A bound from hypervirial identities for a linear-plus-quartic potential in three dimensions

(a) A particle in three dimensions has H = −∇² + V with V = r⁴/4 + 4r (ħ²/2m = 1). E₀ is its lowest energy. Bound E₀ from below using only the relations between the moments of an eigenstate.
(b) As in (a), with V = 2r⁴ + 4r.
(c) As in (a), with V = 4r⁴ + 4r.

Bounds are rounded outwards (lower ones down, upper ones up). Gaps and percentages come from the rounded numbers as printed.

(a) The ground state has no node, so work among radial states. Here ∇²ψ = ψ″ + 2ψ′/r, with weight r².

In an eigenstate the commutator of H with rⁿ⁺¹ d/dr averages to zero. Eliminating ψ′² by the equation of motion leaves E⟨rⁿ⟩ = ⟨rⁿV + rⁿ⁺¹V′/(2n + 2)⟩ − (n(n − 1)/4)⟨rⁿ⁻²⟩. A combination of these reads E⟨w⟩ = ⟨wU⟩, and if its weight w(r) is positive then E ≥ inf U.

Here
  n = 1: E⟨r⟩ = ⟨r⁵/2 + 5r²⟩
  n = 2: E⟨r²⟩ = ⟨5r⁶/12 + 14r³/3 − 1/2⟩
  n = 3: E⟨r³⟩ = ⟨3r⁷/8 + 9r⁴/2 − 3r/2⟩
The weight w = r³ − 5r²/2 + 5r/3 = r(r − 5/4)² + 5r/48 gives wU = 3r⁷/8 − 25r⁶/24 + 5r⁵/6 + 9r⁴/2 − 35r³/3 + 25r²/3 − 3r/2 + 5/4, and
  r(6r² − 15r + 10)(U − 4) = 9r⁷/4 − 25r⁶/4 + 5r⁵ + 27r⁴ − 94r³ + 110r² − 49r + 15/2 = (r − 4/3)²[(9/4)r³(r − 1/18)² + (68403/2560)(r − 60/151)² + 47r³/144 + 1191r²/1280] + 1049r⁴/1536 + 325r³/864 ≥ 0
so E₀ ≥ 4.

Upper bound. The mean energy of any trial state is at least E₀. The state ψ = e^(−a²r²/2) has ⟨rⁿ⁺²⟩/⟨rⁿ⟩ = (n + 3)/(2a²) and ⟨r⟩ = 2/(√π·a), and kinetic energy 3a²/2. So ⟨H⟩ = 3a²/2 + 15/(16a⁴) + 8/(√π·a), which has a minimum near a = 1.28, and a = 4/3 gives E₀ ≤ 8/3 + 1215/4096 + 6/√π < 6.35.

So 4.00 ≤ E₀ ≤ 6.35, a gap of 37% of the zero-point energy. Numerically (uncertified) E₀ ≈ 6.331. On the same scale the lower bound misses it by 37%, and the upper by 0.30%.

(b) Here
  n = 1: E⟨r⟩ = ⟨4r⁵ + 5r²⟩
  n = 2: E⟨r²⟩ = ⟨10r⁶/3 + 14r³/3 − 1/2⟩
  n = 3: E⟨r³⟩ = ⟨3r⁷ + 9r⁴/2 − 3r/2⟩
The weight w = r³ − 39r²/20 + r = r(r − 1)² + r²/20 gives wU = 3r⁷ − 13r⁶/2 + 4r⁵ + 9r⁴/2 − 91r³/10 + 5r² − 3r/2 + 39/40, and
  r(20r² − 39r + 20)(U − 9/2) = 60r⁷ − 130r⁶ + 80r⁵ + 90r⁴ − 272r³ + 551r²/2 − 120r + 39/2 = (r − 1)²[(r − 1/2)²[(r − 1)²(60r + 78) + 58r² + 84r] + 34r⁴ + 10r³] + 3r⁵ ≥ 0
so E₀ ≥ 9/2 = 4.5.

Upper bound. The state ψ = e^(−a²r²/2) has ⟨rⁿ⁺²⟩/⟨rⁿ⟩ = (n + 3)/(2a²) and ⟨r⟩ = 2/(√π·a), and kinetic energy 3a²/2. So ⟨H⟩ = 3a²/2 + 15/(2a⁴) + 8/(√π·a), which has a minimum near a = 1.59, and a = 8/5 gives E₀ ≤ 96/25 + 9375/8192 + 5/√π < 7.806.

So 4.500 ≤ E₀ ≤ 7.806, a gap of 42% of the zero-point energy. Numerically (uncertified) E₀ ≈ 7.7894. On the same scale the lower bound misses it by 42%, and the upper by 0.21%.

(c) Here
  n = 1: E⟨r⟩ = ⟨8r⁵ + 5r²⟩
  n = 2: E⟨r²⟩ = ⟨20r⁶/3 + 14r³/3 − 1/2⟩
  n = 3: E⟨r³⟩ = ⟨6r⁷ + 9r⁴/2 − 3r/2⟩
The weight w = r³ − 7r²/4 + 4r/5 = r(r − 7/8)² + 11r/320 gives wU = 6r⁷ − 35r⁶/3 + 32r⁵/5 + 9r⁴/2 − 49r³/6 + 4r² − 3r/2 + 7/8, and
  r(20r² − 35r + 16)(U − 289/60) = 120r⁷ − 700r⁶/3 + 128r⁵ + 90r⁴ − 779r³/3 + 2983r²/12 − 1606r/15 + 35/2 = (r − 5/6)²[(r − 1/2)²(120r³ + 260r²/3 + 11386r/405 + 504/5) + 7154r³/405 + 262r²/405] + 1367r²/1215 + 1531r/29160 ≥ 0
so E₀ ≥ 289/60 > 4.816.

Upper bound. The state ψ = e^(−a²r²/2) has ⟨rⁿ⁺²⟩/⟨rⁿ⟩ = (n + 3)/(2a²) and ⟨r⟩ = 2/(√π·a), and kinetic energy 3a²/2. So ⟨H⟩ = 3a²/2 + 15/a⁴ + 8/(√π·a), which has a minimum near a = 1.74, and a = 7/4 gives E₀ ≤ 147/32 + 3840/2401 + 32/(7√π) < 8.773.

So 4.816 ≤ E₀ ≤ 8.773, a gap of 45% of the zero-point energy. Numerically (uncertified) E₀ ≈ 8.7421. On the same scale the lower bound misses it by 45%, and the upper by 0.35%.